The magnetization curve of the spin-½ Heisenberg three-leg ladder

Each cell n ∈ ℤ has spins aₙ, bₙ and cₙ of length ½ (ħ = 1), and

H = H₀ − h Sᶻ_total, with H₀ = Σₙ [aₙ·aₙ₊₁ + bₙ·bₙ₊₁ + cₙ·cₙ₊₁ + 2 (aₙ·bₙ + bₙ·cₙ)].

Bound M, the ground state's Sᶻ per cell, for h ≥ 0.

Bounds on energies, M and h are rounded outwards (lower ones down, upper ones up). Widths come from the printed bounds.

Let e(h) be the ground-state energy per cell. At h = 2.8, the translates of

K = a₁·a₂ + b₁·b₂ + c₁·c₂ + a₁·b₁ + a₂·b₂ + b₁·c₁ + b₂·c₂ − 1.4 aᶻ₁ − 1.4 aᶻ₂ − 1.4 bᶻ₁ − 1.4 bᶻ₂ − 1.4 cᶻ₁ − 1.4 cᶻ₂

add up to H. The lowest sectors of K begin at −3.129 for total Sᶻ = 0 (20 states), −3.7102 for 1 (15), −3.55 for 2 (6) and −2.45 for 3 (1). So e(2.8) ≥ −3.711.

Below, L ≤ e comes in the same way from clusters of up to ten spins, with the best added operator that cancels between translates. These are separate certificates, which are not printed, and L(2.8) = −3.541 improves on the bound from K. A matrix-product state with ⟨H₀⟩ ≤ ε and magnetization m (both rounded safely) gives e ≤ U = ε − hm, rounded up. Reversing all spins shows that M ≥ 0 for h > 0. A ground state at h is a trial state at h′, so (h′ − h)M ≤ U(h) − L(h′), and the best h′ on each side gives the last column. A cluster certificate proves M = 1.5 for h > 5.001.

h | ε | m | U | L | proved M
0 | −2.6383 | 0 | −2.6383 | −2.709 | within ±0.13
0.4 | −2.6267 | 0.0548 | −2.6486 | −2.712 | 0 to 0.21
0.8 | −2.5773 | 0.1355 | −2.6857 | −2.738 | 0 to 0.30
1.2 | −2.4666 | 0.2453 | −2.7609 | −2.811 | 0.06 to 0.41
1.6 | −2.2704 | 0.3846 | −2.8857 | −2.922 | 0.18 to 0.53
2 | −2.0726 | 0.5 | −3.0726 | −3.108 | 0.37 to 0.59
2.4 | −2.0726 | 0.5 | −3.2726 | −3.307 | 0.43 to 0.68
2.8 | −1.643 | 0.6639 | −3.5019 | −3.541 | 0.49 to 0.86
3.2 | −1.2117 | 0.8079 | −3.7969 | −3.842 | 0.63 to 0.99
3.6 | −0.7802 | 0.9349 | −4.1458 | −4.193 | 0.75 to 1.10
4 | −0.349 | 1.0485 | −4.543 | −4.585 | 0.87 to 1.22
4.4 | 0.1247 | 1.1612 | −4.9845 | −5.041 | 0.99 to 1.33
4.8 | 0.7911 | 1.3056 | −5.4757 | −5.514 | 1.11 to 1.44
5.2 | 1.75 | 1.5 | −6.05 | −6.05 | 1.5

The trial states stay at m ≈ 1/2 (1/3 of saturation) from h = 2 to 2.4, but with U − L up to 0.0354 there, M is held only loosely. The trial state at h = 2 has, averaged over n, ⟨aᶻₙ⟩ = 0.237, ⟨bᶻₙ⟩ = 0.027, ⟨cᶻₙ⟩ = 0.237, ⟨aₙ·aₙ₊₁⟩ = −0.125, ⟨bₙ·bₙ₊₁⟩ = −0.191, ⟨cₙ·cₙ₊₁⟩ = −0.125, ⟨aₙ·bₙ⟩ = −0.408 and ⟨bₙ·cₙ⟩ = −0.408.

At h = 2.4, the rows 1.6 and 2.8 give (−2.922 + 3.2726)/0.8 ≤ M ≤ (−3.2726 + 3.541)/0.4. That interval depends on the cluster (a run of sites in the order a₁, b₁, c₁, a₂, …) as follows.

best of up to three clusters of each length, by the sum of both L | L(1.6) | L(2.8) | M(2.4) | width, as a part of saturation | time
a₁…c₂ | −3.13 | −3.711 | 0.17 to 1.10 | 62% | 0.1 s
a₁…a₃ | −3.039 | −3.629 | 0.29 to 0.90 | 41% | 0.3 s
a₁…b₃ | −2.981 | −3.565 | 0.36 to 0.74 | 25% | 0.4 s
a₁…c₃ | −2.939 | −3.548 | 0.41 to 0.69 | 19% | 2 s
first table (up to 10 spins) | −2.922 | −3.541 | 0.43 to 0.68 | 17% | 14 s

The rounded table can't prove an exactly flat plateau, but it limits how wide one can be. A state of magnetization M has ⟨H₀⟩ ≥ L + hM for every row of the first table. To be a ground state it must lie at or below every trial energy, which is possible only between the fields listed here for chosen values of M.

M | ⟨H₀⟩ ≥ | lowest h | highest h
0 | −2.709 | 0 | (−2.5773 + 2.709)/0.1355 ≤ 0.98
1/2 | −2.107 | (−2.107 + 2.2704)/(0.5 − 0.3846) ≥ 1.41 | (−1.643 + 2.107)/(0.6639 − 0.5) ≤ 2.84
1 | −0.585 | (−0.585 + 1.2117)/(1 − 0.8079) ≥ 3.26 | (0.1247 + 0.585)/(1.1612 − 1) ≤ 4.41